Quantum Max Cut on a graph with 10 vertices and 16 edges

On 10 qubits, hᵢⱼ = (1 − SWAPᵢⱼ)/2 projects on a singlet. Bound the top eigenvalue λ of Σ hᵢⱼ over the 16 edges 1–2, 1–10, 2–3, 2–4, 2–5, 3–4, 3–10, 4–5, 5–6, 5–8, 6–7, 7–8, 7–9, 7–10, 8–9, 9–10.

Bounds are rounded outwards (lower ones down, upper ones up). Percentages come from the printed bounds, and the share of λ that the matching achieves is rounded down.

Any state's score bounds λ from below. A maximum cut, {1,3,5,7,9} | {2,4,6,8,10}, misses 2–4, 7–9, and scores 14/2 as a product state. Singlets on the matching 1–10, 2–5, 3–4, 6–7, 8–9 leave 1/4 on the other edges, and score 5 + 11/4 = 7.75.

From above, a star of d edges has Σh ≤ (d+1)/2, so the positive parts of 2⟨h⟩ − 1 form a fractional matching. Its dual, yᵢ + yⱼ ≥ 1 with y = 1/2 on every vertex, gives λ ≤ (16 + 5)/2 = 10.5.

Squares of Hermitian operators are nonnegative, and expand by h² = h and {hᵢⱼ, hᵢₖ} = (hᵢⱼ + hᵢₖ − hⱼₖ)/2. Images are under (1 6)(2 7)(3 8)(4 9)(5 10).
  (6 − 5h₁,₂ − 3h₁,₁₀)² = 36 − 27.5h₁,₂ − 19.5h₁,₁₀ − 7.5h₂,₁₀, weight 19, 2 images
  (6 − 4h₁,₂ − 2(h₂,₃ + h₂,₅) − h₂,₄)² = 36 − 22h₁,₂ − 13(h₂,₃ + h₂,₅) − 7h₂,₄ − 4(h₁,₃ + h₁,₅) − 2(h₁,₄ + h₃,₅) − (h₃,₄ + h₄,₅), weight 16, 2 images
  (6 − 2h₂,₃ − 4h₃,₄ − 3h₃,₁₀)² = 36 − 13h₂,₃ − 22h₃,₄ − 18h₃,₁₀ − 4h₂,₄ − 3h₂,₁₀ − 6h₄,₁₀, weight 13, 2 images
  (5 − 2h₂,₄ − 3(h₃,₄ + h₄,₅))² = 25 − 10h₂,₄ − 13.5(h₃,₄ + h₄,₅) − 3(h₂,₃ + h₂,₅) − 4.5h₃,₅, weight 7, 2 images
  (10 − 3h₁,₁₀ − 4(h₃,₁₀ + h₇,₁₀) − 5h₉,₁₀)² = 100 − 31.5h₁,₁₀ − 40(h₃,₁₀ + h₇,₁₀) − 47.5h₉,₁₀ − 6(h₁,₃ + h₁,₇) − 7.5h₁,₉ − 8h₃,₇ − 10(h₃,₉ + h₇,₉), weight 16, 2 images
  (3 − 2(h₂,₃ + h₂,₄ + h₃,₄))² = 9 − 6(h₂,₃ + h₂,₄ + h₃,₄), weight 80, 2 images
The weighted sum is ≥ 0, with constant 2×19×36 + 2×16×36 + 2×13×36 + 2×7×25 + 2×16×100 + 2×80×9 = 8446. Dropping non-edges, each coefficient of −h should reach 874:
  1–2, 6–7: 19×27.5 + 16×22 = 874.5
  1–10, 5–6: 19×19.5 + 16×31.5 = 874.5
  2–3, 7–8: 16×13 + 13×13 + 7×3 + 80×6 = 878
  2–4, 7–9: 16×7 + 13×4 + 7×10 + 16×10 + 80×6 = 874
  2–5, 7–10: 16×13 + 7×3 + 16×40 = 869, short by 5 each
  3–4, 8–9: 16×1 + 13×22 + 7×13.5 + 80×6 = 876.5
  3–10, 5–8: 13×18 + 16×40 = 874
  4–5, 9–10: 16×1 + 7×13.5 + 16×47.5 = 870.5, short by 3.5 each
Since h ≤ 1, λ ≤ (8446 + 17)/874 < 9.6831.

Diagonalization certifies 9.09257 ≤ λ ≤ 9.09258. Measured from the lower end, the stars are 15% off and these squares 6.5%. At level k of a hierarchy, a semidefinite program finds the best sum of squares of degree-k polynomials in Paulis or swaps:
  Pauli level 1 (25 moments): λ ≤ 13.0001, 43% off
  swap level 1 (355 moments, 0.1 s): λ ≤ 9.1945, 1.1% off
  Pauli level 2 (355 moments, 0.3 s): λ ≤ 9.1240, 0.35% off
  swap level 1 plus products of two edges (1376 moments, 3 s): λ ≤ 9.09258, <0.001% off

Uncertified ⟨h⟩ at swap level 1 (in brackets, the top eigenstate), for one edge of each symmetry class: 0.81 (0.81) on 1–2, 0.62 (0.61) on 1–10, 0.54 (0.55) on 2–3, 0.11 (0.07) on 2–4, 0.51 (0.53) on 2–5, 0.77 (0.76) on 3–4, 0.58 (0.57) on 3–10, 0.65 (0.64) on 4–5.

Total spin 5 scores 0. For each lower total spin S, the top eigenvalue, and its bound from swap level 1 with ⟨hS²⟩ = S(S+1)⟨h⟩ imposed:
  S = 4, irrep [9,1], dimension 10 − 1 = 9: x/2 ≈ 3.096, where x⁴ − 15x³ + 78x² − 164x + 116 = 0; bound 3.114
  S = 3, irrep [8,2], dimension 45 − 10 = 35: 5.750; bound 5.885
  S = 2, irrep [7,3], dimension 120 − 45 = 75: 7.518; bound 7.732
  S = 1, irrep [6,4], dimension 210 − 120 = 90: 8.631; bound 8.799
  S = 0, irrep [5,5], dimension 252 − 210 = 42: 9.093; bound 9.192
Only S = 0 has a bound reaching λ.

By the printed squares alone, the matching achieves 7.75/9.6831 ≥ 80.0% of λ.